What does it cost to align the spins of Am²³⁺?

The americium ion Am²³⁺ has 72 electrons and a fixed nucleus, with H = Σᵢ(−½∇ᵢ² − 95/rᵢ) + W (continuum, nonrelativistic, atomic units), where W sums 1/rᵢⱼ over 2556 pairs. Bound the lowest energy E(S) at total spin S = 0, 5, 11, 16, 22, 27, 31, 35 and 36, and compare it with the ground state's, E₀.

Bounds, including those on the percentage cost of full polarization, are rounded outwards (lower ones down, upper ones up). Gaps and percentages come from the printed numbers.

The Hartree–Fock determinant [Xe] 4f¹⁴ 5d⁴ ⁵D gives E₀ ≤ −27504. A multiplet of spin S or more has a component with 36 + S electrons up and 36 − S down, which fill levels separately. Without W, shell n holds n² of each at −4512.5/n²:

S | up, by shell | down, by shell | Σ 1/(2n²) | E(S) ≥
0 | 1 + 4 + 9 + 16 + 6 | 1 + 4 + 9 + 16 + 6 | 106/25 | −38266
5 | 1 + 4 + 9 + 16 + 11 | 1 + 4 + 9 + 16 + 1 | 106/25 | −38266
11 | 1 + 4 + 9 + 16 + 17 | 1 + 4 + 9 + 11 | 3347/800 | −37759
16 | 1 + 4 + 9 + 16 + 22 | 1 + 4 + 9 + 6 | 1651/400 | −37251
22 | 1 + 4 + 9 + 16 + 25 + 3 | 1 + 4 + 9 | 97/24 | −36477
27 | 1 + 4 + 9 + 16 + 25 + 8 | 1 + 4 + 4 | 23/6 | −34596
31 | 1 + 4 + 9 + 16 + 25 + 12 | 1 + 4 | 11/3 | −33092
35 | 1 + 4 + 9 + 16 + 25 + 16 | 1 | 29/9 | −29081
36 | 1 + 4 + 9 + 16 + 25 + 17 | 0 | 197/72 | −24694

This already excludes S = 36 for the ground state. Smearing the 72 electrons to Gaussians of width s lowers their repulsion, and their difference from a screening charge (charges q shaped like exp(−r²/a²)) has a positive Coulomb energy. Dropping that square gives Onsager's inequality W ≥ Σᵢu(rᵢ) − D, with u(r) = maxₛ[Σq erf(r/√(a² + s²))/r − 1/(√(2π)s)] and D = ΣΣqq′/√(π(a² + a′²)). That leaves independent electrons, whose lowest levels we add up. In −½∇² − 95/r + u with no condition on the spin, (q, a) = (3.3, 0.021), (13.3, 0.074), (31.9, 0.22), (23.2, 0.5) gives D ≤ 9069.33 and, per electron, the lower bounds 1s² −4000.54, 2s² −721.65, 2p⁶ −701.68, 3s² −201.57, 3p⁶ −191.31, 3d¹⁰ −171.62, 4s² −67.72, 4p⁶ −62.81, 4d¹⁰ −53.49, 4f¹⁴ −40.55, 5s² −29.50, 5p⁶ −27.38, 5d⁴ −23.52, so E₀ ≥ −18853.92 − 9069.33 ≥ −27924.

Refitting the screening for each S, and taking a determinant of that spin, brackets each excitation energy:

S | determinant | E(S) ≤ | E(S) ≥ | E(S) − E₀
0 | [Xe] 4f¹⁴ 5d⁴ | −27503 | −27924 | 0 to 421
5 | [Kr] 4d¹⁰ 4f¹⁴ 5s² 5p³ 5d⁵ 5f² | −27484 | −27902 | 0 to 440
11 | [Kr] 4d¹⁰ 4f⁹ 5s 5p³ 5d⁵ 5f⁷ 6s | −27364 | −27769 | 0 to 560
16 | [Kr] 4d⁷ 4f⁷ 5s 5p³ 5d⁵ 5f⁷ 5g² 6s 6p³ | −27180 | −27571 | 0 to 744
22 | [Ar] 3d¹⁰ 4s 4p³ 4d⁵ 4f⁷ 5s 5p³ 5d⁵ 5f⁷ 5g⁹ 6s 6p² | −26871 | −27241 | 263 to 1053
27 | [Ar] 3d⁵ 4s 4p³ 4d⁵ 4f⁷ 5s 5p³ 5d⁵ 5f⁷ 5g⁹ 6s 6p³ 6d⁴ | −25979 | −26313 | 1191 to 1945
31 | [Ne] 3s 3p³ 3d⁵ 4s 4p³ 4d⁵ 4f⁷ 5s 5p³ 5d⁵ 5f⁷ 5g⁹ 6s 6p³ 6d⁵ 6f³ | −25126 | −25426 | 2078 to 2798
35 | 1s² 2s 2p³ 3s 3p³ 3d⁵ 4s 4p³ 4d⁵ 4f⁷ 5s 5p³ 5d⁵ 5f⁷ 5g⁹ 6s 6p³ 6d⁵ 6f⁷ | −22072 | −22306 | 5198 to 5852
36 | 1s 2s 2p³ 3s 3p³ 3d⁵ 4s 4p³ 4d⁵ 4f⁷ 5s 5p³ 5d⁵ 5f⁷ 5g⁹ 6s 6p³ 6d⁵ 6f⁷ 7s | −17962 | −18159 | 9345 to 9962

Here are the certificates for four of these rows. For S = 16, (q, a) = (3.3, 0.021), (12.8, 0.073), (26.4, 0.2), (28.9, 0.57) and D ≤ 8324.52 (the unrounded sum of self-energies near 207, 895, 1390, 585 and cross terms near 627, 489, 189, 1791, 726, 1425). For S = 22, (q, a) = (2.5, 0.018), (9.4, 0.06), (24, 0.16), (35.6, 0.54) and D ≤ 8024.68 (the unrounded sum of self-energies near 139, 588, 1436, 936 and cross terms near 423, 420, 186, 1490, 695, 1712). For S = 31, (q, a) = (2.8, 0.019), (10.6, 0.066), (22.3, 0.22), (35.7, 0.62) and D ≤ 6765.75 (the unrounded sum of self-energies near 165, 679, 902, 820 and cross terms near 488, 319, 182, 1161, 685, 1365). For S = 36, (q, a) = (3, 0.031), (11.9, 0.11), (26.7, 0.3), (30.2, 0.72) and D ≤ 5722.05 (the unrounded sum of self-energies near 116, 514, 948, 505 and cross terms near 352, 300, 142, 1122, 557, 1166). Lower bounds on the filled levels:

subshell | S = 16 | S = 22 | S = 31 | S = 36
1s | 1↑ 1↓ −4015.37 | 1↑ 1↓ −4024.67 | 1↑ 1↓ −4072.82 | 1↑ −4180.11
2s | 1↑ 1↓ −736.58 | 1↑ 1↓ −744.91 | 1↑ 1↓ −787.38 | 1↑ −842.14
2p | 3↑ 3↓ −716.61 | 3↑ 3↓ −725.39 | 3↑ 3↓ −769.34 | 3↑ −832.07
3s | 1↑ 1↓ −215.51 | 1↑ 1↓ −221.59 | 1↑ −249.43 | 1↑ −272.10
3p | 3↑ 3↓ −205.38 | 3↑ 3↓ −211.67 | 3↑ −240.85 | 3↑ −265.92
3d | 5↑ 5↓ −186.00 | 5↑ 5↓ −192.70 | 5↑ −225.24 | 5↑ −253.81
4s | 1↑ 1↓ −77.51 | 1↑ −81.12 | 1↑ −94.29 | 1↑ −103.63
4p | 3↑ 3↓ −72.68 | 3↑ −76.37 | 3↑ −89.96 | 3↑ −100.03
4d | 5↑ 2↓ −63.60 | 5↑ −67.49 | 5↑ −82.09 | 5↑ −93.00
4f | 7↑ −51.39 | 7↑ −55.58 | 7↑ −72.02 | 7↑ −82.80
5s | 1↑ −33.63 | 1↑ −34.63 | 1↑ −40.40 | 1↑ −44.19
5p | 3↑ −31.41 | 3↑ −32.40 | 3↑ −38.21 | 3↑ −42.20
5d | 5↑ −27.36 | 5↑ −28.32 | 5↑ −34.23 | 5↑ −38.32
5f | 7↑ −22.17 | 7↑ −23.07 | 7↑ −29.04 | 7↑ −32.78
5g | 2↑ −16.82 | 9↑ −17.65 | 9↑ −22.81 | 9↑ −25.83
6s | 1↑ −18.15 | 1↑ −18.41 | 1↑ −20.55 | 1↑ −21.97
6p | 3↑ −17.11 | 2↑ −17.38 | 3↑ −19.48 | 3↑ −20.93
6d | empty | empty | 5↑ −17.56 | 5↑ −18.97
6f | empty | empty | 3↑ −15.08 | 7↑ −16.25
7s | empty | empty | empty | 1↑ −13.09

So E(16) ≥ −19245.86 − 8324.52 ≥ −27571, E(22) ≥ −19215.38 − 8024.68 ≥ −27241, E(31) ≥ −18660.16 − 6765.75 ≥ −25426 and E(36) ≥ −12436.46 − 5722.05 ≥ −18159. As −27241 > −27504, every ground state of Am²³⁺ has S ≤ 21. S = 16 is not excluded: its determinant is 324 above the best one, but its gap is 391. Between neighbouring rows the bounds prove E(22) < E(27), E(27) < E(31), E(31) < E(35) and E(35) < E(36).

Each gap, split by evaluating the steps in the determinant, against its exchange energy X (uncertified):

S | gap | smearing loss | dropped square | the rest | X | gap/X
0 | 421 | 183 | 233 | 5 | 434 | 0.97
5 | 418 | 182 | 232 | 4 | 435 | 0.96
11 | 405 | 175 | 227 | 3 | 429 | 0.94
16 | 391 | 169 | 219 | 3 | 422 | 0.93
22 | 370 | 158 | 208 | 4 | 423 | 0.87
27 | 334 | 141 | 190 | 3 | 403 | 0.83
31 | 300 | 124 | 173 | 3 | 396 | 0.76
35 | 234 | 94 | 138 | 2 | 367 | 0.64
36 | 197 | 72 | 123 | 2 | 343 | 0.57

From S = 0 to 36 the antiparallel pairs, which no Fermi hole keeps apart, go from 1296 to 0, and the smearing loss from 42% to 21% of X. Full polarization costs between 33.9% and 35.7% of the total binding energy.